Testing ten moments of four fermion modes

The c are fermion operators, and n = c†c. Does any state have these means?
  (a) ⟨n₂⟩ = 0.32, ⟨n₃⟩ = 0.8, ⟨n₄⟩ = 0.84, ⟨n₁n₂⟩ = 0, ⟨n₁n₄⟩ = 0.24, ⟨n₂n₄⟩ = 0.16, ⟨n₁c†₂c₄⟩ = 0, ⟨n₂c†₃c₄⟩ = −0.46, ⟨n₃c†₁c₄⟩ = 0, ⟨c†₁c†₂c₄c₃⟩ = 0.2
  (b) ⟨n₂⟩ = 1, ⟨n₃⟩ = 0.1, ⟨n₄⟩ = 0.45, ⟨n₁n₂⟩ = 0.45, ⟨n₁n₄⟩ = 0.05, ⟨n₂n₄⟩ = 0.1, ⟨n₁c†₂c₄⟩ = 0.05, ⟨n₂c†₃c₄⟩ = 0.3, ⟨n₃c†₁c₄⟩ = 0.1, ⟨c†₁c†₂c₄c₃⟩ = −0.2
  (c) ⟨n₂⟩ = 0.4, ⟨n₃⟩ = 0.75, ⟨n₄⟩ = 0.85, ⟨n₁n₂⟩ = 0.05, ⟨n₁n₄⟩ = 0.1, ⟨n₂n₄⟩ = 0.1, ⟨n₁c†₂c₄⟩ = 0.1, ⟨n₂c†₃c₄⟩ = −0.4, ⟨n₃c†₁c₄⟩ = 0.25, ⟨c†₁c†₂c₄c₃⟩ = −0.45
  (d) ⟨n₂⟩ = 0.45, ⟨n₃⟩ = 0.3, ⟨n₄⟩ = 0.7, ⟨n₁n₂⟩ = 0.05, ⟨n₁n₄⟩ = 0.45, ⟨n₂n₄⟩ = 0.2, ⟨n₁c†₂c₄⟩ = −0.15, ⟨n₂c†₃c₄⟩ = 0.2, ⟨n₃c†₁c₄⟩ = 0.05, ⟨c†₁c†₂c₄c₃⟩ = −0.05

(a) For A = x₁·n₂c₃ + x₂·n₃c₄ + x₃·c†₄c₂c₁ + x₄·n₄c₁ with real x, every state has ⟨A†A + AA†⟩ = xᵀMx ≥ 0 (the T2 condition). Here Mᵢⱼ is the real part of ⟨Oᵢ†Oⱼ + OⱼOᵢ†⟩, for the operators O in A. The given means are real, so the adjoint of each operator has the same mean:
  M₁₁ = ⟨n₂⟩; M₁₂ = −⟨n₂c†₃c₄⟩; M₁₃ = −⟨c†₁c†₂c₄c₃⟩; M₁₄ = 0
  M₂₂ = ⟨n₃⟩; M₂₃ = 0; M₂₄ = −⟨n₃c†₁c₄⟩
  M₃₃ = ⟨n₄⟩ + ⟨n₁n₂⟩ − ⟨n₁n₄⟩ − ⟨n₂n₄⟩; M₃₄ = ⟨n₁c†₂c₄⟩
  M₄₄ = ⟨n₄⟩
With the given numbers, M = [[0.32, 0.46, −0.2, 0], [0.46, 0.8, 0, 0], [−0.2, 0, 0.44, 0], [0, 0, 0, 0.84]]. No principal 2 × 2 minor is negative. Completing squares,
  50xᵀMx = 42x₄² + (2/11)(−5x₁ + 11x₃)² + (1/40)(23x₁ + 40x₂)² − (779/440)x₁².

The squared forms are independent, so a negative coefficient makes xᵀMx negative for some x, and no state has these means. For example, A = 2n₂c₃ − n₃c₄ + c†₄c₂c₁ demands 4⟨n₂⟩ + ⟨n₃⟩ + ⟨n₄⟩ + ⟨n₁n₂⟩ − ⟨n₁n₄⟩ − ⟨n₂n₄⟩ + 4⟨n₂c†₃c₄⟩ − 4⟨c†₁c†₂c₄c₃⟩ ≥ 0, but 4·0.32 + 0.8 + 0.84 − 0.24 − 0.16 + 4·(−0.46) − 4·0.2 = −0.12.

(b) With the given numbers, M = [[1, −0.3, 0.2, 0], [−0.3, 0.1, 0, −0.1], [0.2, 0, 0.75, 0.05], [0, −0.1, 0.05, 0.45]]. Completing squares,
  20xᵀMx = 2(−3x₁ + x₂ − x₄)² + 2(x₁ + 2x₃ − 3x₄)² + (1/7)(7x₃ + 13x₄)² − (246/7)x₄².

No state has these means: A = n₂c₃ + 3n₃c₄ + n₄c₁ demands ⟨n₂⟩ + 9⟨n₃⟩ + ⟨n₄⟩ − 6⟨n₂c†₃c₄⟩ − 6⟨n₃c†₁c₄⟩ ≥ 0, but 1 + 9·0.1 + 0.45 − 6·0.3 − 6·0.1 = −0.05.

(c) With the given numbers, M = [[0.4, 0.4, 0.45, 0], [0.4, 0.75, 0, −0.25], [0.45, 0, 0.7, 0.1], [0, −0.25, 0.1, 0.85]]. Completing squares,
  20xᵀMx = (1/8)(8x₁ + 8x₂ + 9x₃)² + (1/7)(7x₂ − 9x₃ − 5x₄)² + (1/658)(−31x₃ + 94x₄)² − (3443/376)x₃².

No state has these means: A = 2n₂c₃ − n₃c₄ − c†₄c₂c₁ demands 4⟨n₂⟩ + ⟨n₃⟩ + ⟨n₄⟩ + ⟨n₁n₂⟩ − ⟨n₁n₄⟩ − ⟨n₂n₄⟩ + 4⟨n₂c†₃c₄⟩ + 4⟨c†₁c†₂c₄c₃⟩ ≥ 0, but 4·0.4 + 0.75 + 0.85 + 0.05 − 0.1 − 0.1 + 4·(−0.4) + 4·(−0.45) = −0.35.

(d) With the given numbers, M = [[0.45, −0.2, 0.05, 0], [−0.2, 0.3, 0, −0.05], [0.05, 0, 0.1, −0.15], [0, −0.05, −0.15, 0.7]]. Completing squares,
  20xᵀMx = (1/2)(x₁ + 2x₃ − 3x₄)² + (1/6)(−4x₁ + 6x₂ − x₄)² + (5/42)(7x₁ + x₄)² + (129/14)x₄².

No square has a negative coefficient, which proves nothing by itself. But the means are those of −|1100⟩ − |1010⟩ + 3|1001⟩ + 2|0110⟩ + 2|0101⟩ + |0011⟩ (created in the order of the modes), of squared norm 20.